Classical Heisenberg spins on the centred rectangular lattice, with J₁, J₃ and J₄

The infinite centred rectangular lattice consists of the integer points (x, y) with x + y even, with metric R² = x² + 2y². Each site has a classical unit vector S in three dimensions, and H = Σ J Sᵢ·Sⱼ, counting each pair once, with couplings labelled by symmetry class.

class | R² | example | pairs per site
1 | 3 | (0,0) to (1,1) | 2
3 | 8 | (0,0) to (0,2) | 1
4 | 11 | (0,0) to (3,1) | 2

Bound the ground-state energy per site, E₀, for (J₁, J₃, J₄) = (−3, 1, 3), (−4, 2, 1), (−5, 1, −1) and (20, 4, 3).

Decimal bounds are rounded outwards (lower ones down, upper ones up). The field that saturates the spins is rounded up, and gaps come from the printed bounds.

The Luttinger–Tisza method relaxes |S| = 1 on every site to ⟨|S|²⟩ = 1 on average. The energy is then a quadratic form in Fourier modes, so E₀ ≥ min λ(k), where λ is Λ = ½ Σ J e^(ik·r), summed over the separations r. Here k·r = ux + vy.
Λ = 2J₁ cos u cos v + J₃ cos 2v + 2J₄ cos 3u cos v

Symmetric points of the zone give:
k₁ = (0°, 0°): 2J₁ + J₃ + 2J₄
k₂ = (90°, 90°): −J₃
k₃ = (0°, 180°): J₃ − 2J₁ − 2J₄

For (−3, 1, 3), in terms of each class's mean C = ⟨Sᵢ·Sⱼ⟩, the energy per site is E = −6C₁ + C₃ + 6C₄ ≥ −13. A squared sum of the spins a, b, c, … of a cluster is never negative, and averaging it over the cluster's symmetry images constrains these means. Brackets give the classes of its pairs. Elaborate squares can do better than simple ones, but are listed only where they match the best bound from λ.
On the triangle a (0,0), b (1,1), c (0,2) [ab, bc in class 1; ac in 3], ⟨|2b − a − c|²⟩ = 6 − 8C₁ + 2C₃, so L₁ = 3 − 4C₁ + C₃ ≥ 0. So E + 11 = L₁ + 2(1 − C₁) + 6(1 + C₄) ≥ 0.
In floating point, λ = 1, −1, 1 at the symmetric points. A numerical search suggests the line k = (q, 0). Along it, with t = cos q, λ = 24t³ − 24t + 1, which is least at t = 0.5774. The least found is −8.2376, at k = (54.7°, 0°). A grid of N steps along each reciprocal period misses at most B(2π/N)²/8, where B sums bounds on Λ's second derivatives in those phases. With B = 38, the grids N = 8, 64, 8192 (refined only where needed, in interval arithmetic) have the least λ = −7.4853, −8.2181, −8.2376, and so prove E₀ ≥ −10.5, −8.264, −8.2377.
Coplanar spins at azimuth k·r on the site at r, with k = (54.7°, 0°), all at polar angle 90° (as whenever none is given), have C = (0.577858, 1, −0.961741) and E ≤ −8.2375. So −8.2377 ≤ E₀ ≤ −8.2375. Relative to the size of the upper bound, the gaps were 58% (bonds), 34% (squares) and 0.0024% (Luttinger–Tisza, all from the grid and rounding). The lower bound used only ⟨|S|²⟩ = 1, so it holds for every mode. The uniform mode has eigenvalue 1, so at magnetization M, E ≥ −8.2377 + 9.2377M², and a field h ≥ 18.48, which adds −hM, saturates the spins.

For (−4, 2, 1), E = −8C₁ + 2C₃ + 2C₄ ≥ −12. Better, E + 8 = 2L₁ + 2(1 + C₄) ≥ 0.
Here λ = −4, −2, 8 at the symmetric points. The least found is −5.1759, at k = (40.2°, 27°). With B = 22, the grids N = 8, 64, 8192 have the least λ = −5.0711, −5.1742, −5.1759, and so prove E₀ ≥ −6.8, −5.201, −5.1760.
Coplanar spins with k = (40.2°, 27°) have C = (0.68055, 0.58779, −0.45356) and E ≤ −5.1759. So −5.1760 ≤ E₀ ≤ −5.1759. The gaps were 132% (bonds), 55% (squares) and 0.0019% (Luttinger–Tisza, all from the grid and rounding).

For (−5, 1, −1), E = −10C₁ + C₃ − 2C₄ ≥ −13. Better, E + 11 = L₁ + 6(1 − C₁) + 2(1 − C₄) ≥ 0.
Here λ = −11, −1, 13 at the symmetric points. The least found is −11, at k₁.
Collinear spins with k = (0°, 0°) have C = (1, 1, 1) and E = −11. So E₀ = −11. The gaps were 18% (bonds) and 0 (squares).

For (20, 4, 3), E = 40C₁ + 4C₃ + 6C₄ ≥ −50.
On the sites of L₁, ⟨|a + 2b + c|²⟩ = 6 + 8C₁ + 2C₃, so L₂ = 3 + 4C₁ + C₃ ≥ 0. So E + 42 = 4L₂ + 24(1 + C₁) + 6(1 + C₄) ≥ 0.
Here λ = 50, −4, −42 at the symmetric points. The least found is −42, at k₃.
Collinear spins with k = (0°, 180°) have C = (−1, 1, −1) and E = −42. So E₀ = −42. The gaps were 19% (bonds) and 0 (squares).